Quantum energy of scalar vibrations on the PtS net with two types of bond at T = 1/8

The infinite PtS net has sites A, B, C and D in each cell (r₁,r₂,r₃). With a bare letter meaning cell 0, the bonds of type 1 are the translates of A–B, A–B(−1,0,0), A–D(0,0,−1) and A–D(−1,0,−1); those of type 2 are the translates of B–C, B–C(0,−1,0), C–D and C–D(0,1,0). Each site has one displacement u, with mass 1 and a pinning energy (1/2)u². Bonds have energy ½κ(u − u′)², with κ = 3 on type 1 and 1 on type 2. With ħ and Boltzmann's constant 1, bound W, the excess of the quantum over the classical mean energy per mode.

Bounds are rounded outwards (lower ones down, upper ones up), and the gaps between them come from the printed numbers. The factor by which the site weights grow is rounded up to a multiple of 1/2.

W is the mean of g = T(y coth y − 1), y = 4√x, over the eigenvalues x = ω² of D, the matrix of force constants. As a sum of 2Tx/(x + ν²) over Matsubara frequencies ν, g(x) has derivatives of alternating sign. The absolute entries of D map the site weights (5, 3, 1, 3) to (101, 59, 17, 59), at most 41/2 times as much, so x ≤ 41/2, and pinning gives x ≥ 1.

Summing the squares in a row of Dᵏ gives the diagonal of D²ᵏ.
At A, D²: 13² + 4×3² = 205; D⁴: 205² + 4×66² + 2×18² + 8×3² = 60169; D⁶: 3457² + 4×1269² + 2×630² + 8×81² + 4×54² + 4×6² + 16×3² = 19250533; D⁸: 60169² + 4×23844² + 2×16128² + 4×2376² + 8×1686² + 2×324² + 4×216² + 16×108² + 8×54² + 4×36² + 12×18² + 8×9² + 8×6² = 6460617481.
At B and D, D²: 9² + 2×3² + 2×1² = 101; D⁴: 101² + 2×66² + 18² + 2×14² + 4×9² + 2² + 4×1² = 19961; D⁶: 1333² + 2×1269² + 558² + 4×279² + 2×175² + 2×54² + 46² + 4×23² + 2×18² + 8×9² + 2×6² + 8×3² + 2×2² = 5693101.
At C, D²: 5² + 4×1² = 29; D⁴: 29² + 4×14² + 8×3² + 2×2² = 1705; D⁶: 201² + 4×175² + 8×81² + 2×38² + 4×18² + 16×9² + 4×2² = 220885; D⁸: 4×2300² + 1705² + 8×1686² + 4×648² + 2×544² + 16×324² + 4×56² + 8×54² + 4×36² + 12×18² + 8×9² + 8×6² + 2×4² = 50804809.

For k = 0, 1, …, the moments mₖ = ⟨xᵏ⟩ begin 1, 9, 109, 1581, 25449, 435169, 7714405, 139855669. The means of (41/2 − x)xᵏ begin 23/2, 151/2, 1307/2, 13923/2, 173071/2, 2413119/2. Those of (x − 1)xᵏ begin 8, 100, 1472, 23868, 409720, 7279236, and with both factors 64, 578, 6308, 79574.

A Gauss, Radau or Lobatto rule replaces the spectrum by a few weighted nodes with the same moments up to order K, fixing none, one or both ends of x's range as nodes. The others are the roots of a polynomial that is orthogonal under the weight which vanishes at those ends. The rule integrates a Hermite interpolant of g, whose remainder has one sign, so rules with a node at 1 give lower bounds and the others upper bounds.
K = 1: Lobatto gives (23/39) g(1) + (16/39) g(41/2) ≈ 0.221 + 0.877, so W ≥ 1.098.
   Gauss gives g(9), so W ≤ 1.376.
K = 2: Radau gives (7/23) g(1) + (16/23) g(25/2) ≈ 0.114 + 1.143, so W ≥ 1.257.
   Radau gives (529/641) g(151/23) + (112/641) g(41/2) ≈ 0.954 + 0.374, so W ≤ 1.328.
K = 3: Lobatto gives (605/3341) g(1) + 0.6948 g(289/32) + (592/4771) g(41/2) ≈ 0.068 + 0.957 + 0.265, so W ≥ 1.290.
   Gauss, from the roots of 7x² − 150x + 587, gives 0.6541 g((75 − 2√379)/7) + 0.3459 g((75 + 2√379)/7) ≈ 0.661 + 0.655, so W ≤ 1.316.
K = 4: Radau, from the roots of 111x² − 2734x + 13751, gives (311/2782) g(1) + 0.63860 g(7.0443) + 0.2496114 g(17.58638) ≈ 0.04196 + 0.76763 + 0.49219, so W ≥ 1.3017.
   Radau, from the roots of 1815x² − 30718x + 98531, gives 0.516723 g(4.30020) + 0.397323 g(12.6243) + 0.085954 g(41/2) ≈ 0.471172 + 0.656193 + 0.183842, so W ≤ 1.3113.
K = 5: Lobatto, from the roots of 17407x² − 361678x + 1550727, gives 0.08085 g(1) + 0.57581 g(6.0481) + 0.2776 g(14.73) + 0.06575 g(41/2) ≈ 0.0303 + 0.6361 + 0.4980 + 0.1406, so W ≥ 1.3050.
   Gauss, from the roots of 311x³ − 9805x² + 85485x − 192311, gives 0.36874 g(3.4961) + 0.444107 g(9.59220) + 0.18715 g(18.439) ≈ 0.29864 + 0.63221 + 0.37842, so W ≤ 1.3093.
K = 6: Radau, from the roots of 29080x³ − 1001849x² + 10087706x − 28516289, gives 0.04912 g(1) + 0.44576 g(4.7847) + 0.33942 g(10.950) + 0.16570 g(18.717) ≈ 0.0184 + 0.4318 + 0.5192 + 0.3377, so W ≥ 1.3071.
   Radau, from the roots of 951073x³ − 27203945x² + 214358231x − 437144615, gives 0.30997 g(3.1800) + 0.45552 g(8.5828) + 0.192058 g(16.8407) + 0.042452 g(41/2) ≈ 0.23763 + 0.61032 + 0.37007 + 0.09080, so W ≤ 1.3089.

Gaps are relative to the last row's midpoint, W ≈ 1.31, and some odd K are skipped.
K | W ≥ | W ≤ | gap/W
6 | 1.3071 | 1.3089 | 0.14%
7 | 1.30773 | 1.30855 | 0.063%
8 | 1.30803 | 1.30843 | 0.031%
10 | 1.308201 | 1.308300 | 0.0076%
12 | 1.308253 | 1.308280 | 0.0021%
14 | 1.3082633 | 1.3082707 | 0.00056%
16 | 1.3082665 | 1.3082688 | 0.00018%
These rules and 16 exact moments took 0.2 s. The Wigner–Kirkwood series begins 6 − 3488/45 + 539648/315 − 69492736/1575 ≈ −42481, with growing terms. At K = 8, knowing only x ≤ 41 gives W ≤ 1.30850, and having no ceiling W ≤ 1.30855, which multiply the gap by 1.2 and 1.3. A floor of 0 in place of 1 gives W ≥ 1.30728, which multiplies it by 2.9.

Taking diagonal elements on D alone, with moments 1, 9, 101, 1333, 19961, 327313, …, bounds its kinetic energy per coordinate: 0.72523313 ≤ ⟨p²/2m⟩ ≤ 0.72523407, where classically it is 1/16.